A renormalized lower bound for the spin-½ XYZ chain with a field along z

Each site n ∈ ℤ has a spin Sₙ of length ½ (ħ = 1), and

H = Σₙ [−SˣₙSˣₙ₊₁ − 0.5 SʸₙSʸₙ₊₁ − 0.8 SᶻₙSᶻₙ₊₁ − 0.25 Sᶻₙ].

Bound the ground-state energy per site, e, by consistent marginals that a matrix-product tensor compresses.

Bounds are rounded outwards (lower ones down, upper ones up). Gaps come from the printed numbers.

Take the matrix-product state with A(↑) = [[3, 0], [0, 1]] and A(↓) = [[0, 1], [1, 0]]. On the entries 11, 12, 22 of a symmetric M, its transfer map M → ΣAMAᵀ is [[9, 0, 1], [0, 4, 0], [1, 0, 1]], with leading eigenvalue 5 + √17 ≈ 9.12. Contracting with the fixed point [[0.890, 0], [0, 0.110]] (shown rounded) on both sides gives ⟨SˣₙSˣₙ₊₁⟩ = 0.05772, ⟨SʸₙSʸₙ₊₁⟩ = −0.04898, ⟨SᶻₙSᶻₙ₊₁⟩ = 0.23543 and ⟨Sᶻₙ⟩ = 0.47341, so e ≤ −0.3399. Bond dimension χ = 16 gives e ≤ −0.340335. The best product state found has −0.325000, which puts the correlation energy at about 0.015335. Gaps to −0.340335, in brackets below, are fractions of that.

Minimizing the energy over density matrices of a window whose left and right marginals agree gives e ≥ −0.377 on 2 sites (239%), −0.35001 on 3 (63%), −0.3445 on 4 (27%), −0.3423 on 5 (13%), −0.34129 on 6 (6.2%), −0.34083 on 7 (3.2%) and −0.34060 on 8 (1.7%), the last in 9 s.

Beyond six sites, keep only ω = (1⊗W⊗1)ρ(1⊗W⊗1)ᵀ, of side 4χ², where W sends the inner spins to the product of their matrices: ↑↑ → [[9, 0], [0, 1]], ↑↓ → [[0, 3], [1, 0]], ↓↑ → [[0, 1], [3, 0]], ↓↓ → [[1, 0], [0, 1]], and so on. If R and L multiply in one more spin's matrix on the right and on the left, the next length's ω′ ⪰ 0 has tr_right ω′ = (1⊗R)ω(1⊗R)ᵀ and tr_left ω′ = (L⊗1)ω(L⊗1)ᵀ. The state is also averaged over the rotation by π about z, which the six-site ρ must respect. The true state meets all these conditions whatever the tensor, so each entry below is a lower bound on e. A column ends when it stalls, closes the gap or grows costly.

sites | side of ρ | the tensor above | a χ = 3 tensor with energy −0.340326 | a χ = 4 tensor with energy −0.340334
8 | 256 | −0.34060 (1.7%), 0.1 s | −0.34060 (1.7%), 0.2 s | −0.34060 (1.7%), 2 s
12 | 4096 | −0.340367 (0.21%), 0.2 s | −0.340364 (0.19%), 0.8 s | −0.340362 (0.18%), 8 s
16 | 65536 | −0.340347 (0.078%), 0.2 s | −0.340342 (0.046%), 2 s | −0.340339 (0.026%), 16 s
24 | 2²⁴ | −0.340345 (0.065%), 0.4 s | −0.340340 (0.033%), 3 s | −0.340336 (0.0065%), 31 s
32 | 2³² | −0.340345 (0.065%), 0.6 s | −0.340340 (0.033%), 4 s | not run

Compression leaves a gap of 0.000001 at best in this table, 265 times smaller than the 0.000265 of eight full sites. A random χ = 2 tensor gives −0.340399 (0.42%) on 12 sites. Altogether −0.340336 ≤ e ≤ −0.340335. The lower bound comes from the table's entry for 24 sites and χ = 4, and the upper from the state with χ = 16, by separate certificates that are not printed.

uncertified mean | optimum on 24 sites, χ = 4 | a trial state of large χ
SˣₙSˣₙ₊₁ | 0.0667 | 0.0667
SʸₙSʸₙ₊₁ | −0.0519 | −0.0519
SᶻₙSᶻₙ₊₁ | 0.2295 | 0.2295
Sᶻₙ | 0.4639 | 0.4639